Is there a complete gap above band 1 of a rectangular lattice with plane group pm?

An atom in the infinite continuum has H = −∇² + V with

V = 0.4 cos y − 0.2 sin y + 0.2 cos x sin y.

The coordinates are the phases bᵢ·r of the cell's reciprocal basis, so ∇² = ∂x² + 0.5∂y², with energies in units of ħ²b₁²/2m. Reciprocal vectors G = (h, j) have integer entries, and |G|² = h² + 0.5j². Bound Δ = min E₂(k) − max E₁(k), over the whole Brillouin zone of the primitive cell.

Bounds are rounded outwards (lower ones down, upper ones up), and squared distances are rounded up. Percentages and bounds on Δ come from the printed numbers, unless marked “before rounding” or “by slope”.

Term by term V ≥ −(0.4×1 + 0.2×1 + 0.2×1) = −0.8, and subdividing the cell proves V ≥ v = −0.566.

Symmetry and time reversal leave 1/4 of the zone, a quadrilateral with corners Γ = (0, 0), Y = (0, 1/2), X = (1/2, 0) and S = (1/2, 1/2), where |k|² ≤ 3/8. Plane waves up to a cutoff give upper bounds. On the rest H(k) ≥ d(G) = (|G| − |k|max)² − 0.566. If every d exceeds 0.6, subtracting Σ V|G⟩⟨G|V/(d − 0.6) over them (Schur) gives a lower matrix, whose levels below 0.6 are lower bounds at every k. Where a coarse search puts the edges, the two matrices give:

G² up to | waves | least d | E₁ at S | E₂ at X
2 | 11 | (√3 − 0.612)² − 0.566 ≈ 0.7 | [−0.3168, 0.0855] | [0.0153, 0.1136]
5.5 | 27 | (√6 − 0.612)² − 0.566 ≈ 2.8 | [0.07418, 0.07453] | [0.11061, 0.11078]
11 | 51 | (√12 − 0.612)² − 0.566 ≈ 7.6 | [0.0742974, 0.0742976] | [0.1106925, 0.1106926]

With 51 waves, the symmetry points and corners show that Δ ≤ 0.1107 − 0.0742 = 0.0365:

k | levels for V = 0 | E₁ | E₂
Γ | 0, 1/2 (×2) | [−0.1636, −0.1635] | [0.4472, 0.4473]
Y | 1/8 (×2) | [−0.1447, −0.1446] | [0.2763, 0.2764]
X | 1/4 (×2) | [0.0588, 0.0589] | [0.1106, 0.1107]
S | 3/8 (×4) | [0.0742, 0.0743] | [0.1325, 0.1326]

In between, use that H(k) − |k|² is affine in k. Cut the domain into six cells and freeze the lowest state of each centre. Its energy is at least E₁ and convex in k, so the corners prove E₁ ≤ 0.1065:

corners | top Ritz value there
Γ, Y, (1/4, 1/4) | −0.1380, −0.1084, −0.0925
Γ, X, (1/4, 1/4) | −0.1598, 0.0857, −0.0824
(1/4, 1/4), Y, S | −0.0761, −0.1383, 0.1065
(1/4, 1/4), X, (1/2, 1/4) | −0.0844, 0.0874, 0.0885
(1/4, 1/4), (1/2, 1/4), (3/8, 3/8) | −0.0903, 0.0891, −0.0065
(3/8, 3/8), (1/2, 1/4), S | −0.0010, 0.0870, 0.0971

For E₂, cut the domain afresh, and in each cell add to the lower matrix a large multiple of the projector on the centre's lowest state. That has rank one, so the least eigenvalue μ is still at most E₂. For any point c, μ − |k − c|² is concave in k, so its least value at the corners bounds the whole cell. With rounded entries this gives E₂ ≥ 0.0886:

corners | μ there | c | squared distance to c | least difference
Γ, Y, S | 0.4036, 0.2592, 0.1059 | (0.4, 0.5) | 0.2850, 0.1600, 0.0100 | 0.0959
Γ, (1/4, 0), (1/4, 1/4) | 0.4450, 0.3801, 0.3558 | (0.25, 0.22) | 0.0867, 0.0242, 0.0005 | 0.3553
(1/4, 0), (3/8, 1/8), (1/4, 1/4) | 0.3797, 0.2264, 0.3580 | (3/8, 1/8) | 0.0235, 0, 0.0235 | 0.2264
(1/4, 0), X, (3/8, 1/8) | 0.3792, 0.0901, 0.2268 | X | 0.0625, 0, 0.0235 | 0.0901
(1/4, 1/4), X, (1/2, 1/4) | 0.3574, 0.0927, 0.1020 | (0.5, 0.09) | 0.0753, 0.0041, 0.0128 | 0.0886
(1/4, 1/4), (1/2, 1/4), S | 0.3550, 0.1025, 0.1130 | (0.5, 0.33) | 0.0657, 0.0032, 0.0145 | 0.0985

Conversely, E₁ ≥ 0.07429744 at S and E₂ ≤ 0.11069253 at X, so Δ ≤ 0.03639509. The slack is the distance to that, as a share of its size. Now bisect the worst cell repeatedly, each half keeping its parent's bound if that is better. Here the corner values and distances aren't rounded. For comparison, the last column uses only that √(E + 0.566) has slope at most 1 in k, with at least as many cells.

cells | max E₁ ≤ | min E₂ ≥ | Δ ≥ | slack | time | Δ ≥, by slope
2 + 2 | 0.1572 | 0.0665 | −0.0907 | 349% | 16 ms | −0.8291
6 + 6 | 0.1065 | 0.0889 | −0.0176 | 148% | 65 ms | −0.4119
24 + 24 | 0.0846 | 0.1021 | 0.0175 | 52% | 0.3 s | −0.1162
100 + 100 | 0.07451 | 0.11059 | 0.03608 | 0.87% | 1.1 s | −0.0059
400 + 400 | 0.07429753 | 0.11069251 | 0.03639498 | 0.00030% | 4.4 s | 0.0272

So 0.03639498 ≤ Δ ≤ 0.03639509, and the gap is complete. Before rounding, the cutoff's uncertainty in the two levels behind the upper bound makes up nearly all of this interval. Discarding the cells whose bounds rule them out puts the maximum within 0.0021 of S and the minimum within 0.00029 of X, up to symmetry, so the gap is indirect.

The same proof at other depths gives:

V scaled by | max E₁ | min E₂ | Δ
0.25 | [0.3087, 0.3088] | [0.1770, 0.1771] | [−0.1318, −0.1316]
0.5 | [0.2357, 0.2358] | [0.2097, 0.2098] | [−0.0261, −0.0259]
0.75 | [0.1572, 0.1575] | [0.1654, 0.1655] | [0.0079, 0.0083]
1 | [0.07429744, 0.07429753] | [0.11069251, 0.11069253] | [0.03639498, 0.03639509]

The gap opens between 0.5 and 0.75 times this depth.